Exact dimer ground states of a spin-½ chain with one dimer per cell

Each cell n ∈ ℤ has spins aₙ and bₙ of length ½ (ħ = 1), in that order. With Tₙ = aₙ + bₙ,

H = D + λV, D = Σₙ 0.5 Tₙ², V = Σₙ [bₙ·Tₙ₊₂ + bₙ·Tₙ₊₁ + aₙ₊₁·Tₙ].

Singlets on these dimers have energy 0. Bracket the range −λ₋ ≤ λ ≤ λ₊ in which no state is lower.

Bounds are rounded outwards (lower ones down, upper ones up). Percentages come from the printed bounds.

If C is a spin, or a sum of spins, outside a dimer of total spin T, and has length at most ℓ, then −r T²/2 ≤ C·T ≤ ℓ T²/2, with r = 1 for ℓ = ½ and ℓ + 1 otherwise, the triplet being the worst case. H ≥ 0 as long as each dimer's term in D pays for its terms in λV.

For λ > 0, the terms of V, grouped by dimer, obey (bₙ₋₂ + bₙ₋₁ + aₙ₊₁)·Tₙ ≥ −(5/2) Tₙ²/2, so λ₊ ≥ 2/5. H is also the sum of the translates of

0.18 T₂² + 0.21 T₃² + 0.11 T₄² + λ[0.44 b₁·T₃ + 0.56 b₂·T₄ + 0.36 b₁·T₂ + 0.44 b₂·T₃ + 0.2 b₃·T₄ + 0.58 a₃·T₂ + 0.42 a₄·T₃],

which on b₁…b₄ first turns negative at |λ| = 0.4304 for total spin ½, 0.5508 for 3/2 and 1.9092 for 5/2 (and no sooner for any other), so λ₊ ≥ 0.43.

Any state with ⟨λV⟩ < 0 wins once |λ| > ⟨D⟩/|⟨V⟩|. Trial states that gained little or nothing are left out. As a product state that repeats every cell, couple b₁ with a₂ to a singlet, so that ⟨b₁·a₂⟩ = −3/4. Per cell this has ⟨D⟩ = 3/4 and ⟨V⟩ = −3/2, so λ₊ ≤ 1/2. Matrix-product states of bond dimension χ give λ₊ ≤ 0.6556/1.3889 ≤ 0.4721 (χ = 4), 0.5841/1.2837 ≤ 0.4551 (χ = 8) and 0.5626/1.2392 ≤ 0.4541 (χ = 16). Sharing each term among its copies in a cluster, equally or optimally, gives these lower bounds on λ₊:

best cluster tried of each length | equal shares | optimized | short of 0.4541 by | time
b₁…b₃ | 0.380 | 0.3999 | 12% | 0.04 s
a₁…b₃ | 0.390 | 0.416 | 8.4% | 0.04 s
b₁…b₄ | 0.396 | 0.430 | 5.3% | 0.05 s
a₁…b₄ | 0.415 | 0.434 | 4.4% | 0.08 s
b₁…b₅ | 0.412 | 0.443 | 2.4% | 0.1 s
a₁…b₅ | 0.424 | 0.4451 | 2.0% | 0.3 s
b₁…b₆ | 0.421 | 0.4484 | 1.3% | 1 s
a₁…b₆ | 0.427 | 0.4488 | 1.2% | 6 s

So 0.4488 ≤ λ₊ ≤ 0.4541. The lower bound comes from the row a₁…b₆, and the upper from the state with χ = 16, by separate certificates that are not printed.

For λ < 0, the terms of −V, grouped by dimer, obey −(bₙ₋₂ + bₙ₋₁ + aₙ₊₁)·Tₙ ≥ −(3/2) Tₙ²/2, so λ₋ ≥ 2/3.

As a product state that repeats every cell, point a₁, b₁ up. Per cell this has ⟨D⟩ = 1 and ⟨V⟩ = 3/2, so λ₋ ≤ 2/3. So λ₋ = 2/3 exactly.